Bound states of a waveguide link with two leads

· · ↑ · ·
· A B C ·
D E · · ·
· F G H I
J K · · ↓

The lettered columns are 2, 2, 2, 2 and 3 wide, and the rows, from the top, 3, 2, 3 and 3 high. Each arrow continues its row or column to infinity. With hard walls, bound the eigenvalues λₙ of −∇² below the continuum.

Bounds are rounded outwards (lower ones down, upper ones up). Gaps and binding energies come from the printed numbers.

The leads are 2 and 3 wide, so the continuum's edge is π²/9 = 1.096623. Hersch's method gives each shared border its own number p, and adds p∫ψ² over that border to the energy on one side and −p∫ψ² on the other, which changes nothing in total. Each piece then separates into intervals with these Robin coefficients at their ends (∞ at walls), and λ₁ is at least the lowest piece's level. The table gives each interval's two coefficients and its ground state, with rounded constants and coordinates measured within the piece, and adds up the exact levels, each rounded down.

piece | x ends: ground state | y ends: ground state | level ≥
A | (∞, 0): sin(πx/4) | (0.1, ∞): sin(0.580(3−y)) | 0.616 + 0.336 = 0.952
B | (0, 0.6): cos(0.459x) | (∞, 1.23): sin(0.846y) | 0.210 + 0.716 = 0.926
C | (−0.6, ∞): sinh(0.395(2−x)) | (∞, ∞): sin(πy/3) | −0.157 + 1.096 = 0.939
D | (∞, −1.2): sinh(1.18x) | (∞, ∞): sin(πy/2) | −1.390 + 2.467 = 1.077
E | (1.2, ∞): sin(1.18(2−x)) | (−0.5, −0.1): cosh(0.627(2−y) − 0.16) | 1.396 − 0.393 = 1.003
F | (∞, 0.1): sin(0.844x) | (0.4, 0.5): cos(0.492y − 0.68) | 0.712 + 0.242 = 0.954
G | (−0.1, −0.2): cosh(0.401x − 0.25) | (∞, ∞): sin(πy/3) | −0.161 + 1.096 = 0.935
H | (0.2, −0.3): cosh(0.343x + 0.67) | (∞, ∞): sin(πy/3) | −0.118 + 1.096 = 0.978
I | (0.3, ∞): sin(0.665(3−x)) | (0.39, ∞): sin(0.694(3−y)) | 0.442 + 0.481 = 0.923
J | (∞, −0.6): sinh(0.395x) | (∞, ∞): sin(πy/3) | −0.157 + 1.096 = 0.939
K | (0.6, ∞): sin(1.05(2−x)) | (∞, −0.4): sinh(0.263y) | 1.093 − 0.070 = 1.023

The lead at B, with p = −1.23, has π²/4 − 1.23² ≥ 0.954 and the lead at I, with p = −0.39, has π²/9 − 0.39² ≥ 0.944. So λ₁ ≥ 0.923.

Cutting off a lead 1.5 widths down with a Robin wall of coefficient κ leaves a tail that costs at least its threshold minus κ². So λₙ is at least the smaller of that and the cut region's n-th level, which finite elements bound by Lehmann–Goerisch. The same functions, with tails that decay at the rate κ, give upper bounds. Binding is the edge minus the upper bound.

n | widest lead's κ | lower | upper | binding/edge | gap/binding
1 | 0.2806 | 1.01776 | 1.01781 | 7.19% | 0.063%

Neumann cuts at the arrows' tails (Robin ones in narrower leads) leave level 2 at or above 1.139, so exactly one level lies below the edge. The maps give the trial probabilities in percent (uncertified).

n = 1, with 27% in the leads:
 · <1 <1 <1  ·
<1 <1  ·  ·  ·
 ·  2  7 19 45
<1 <1  ·  ·  ·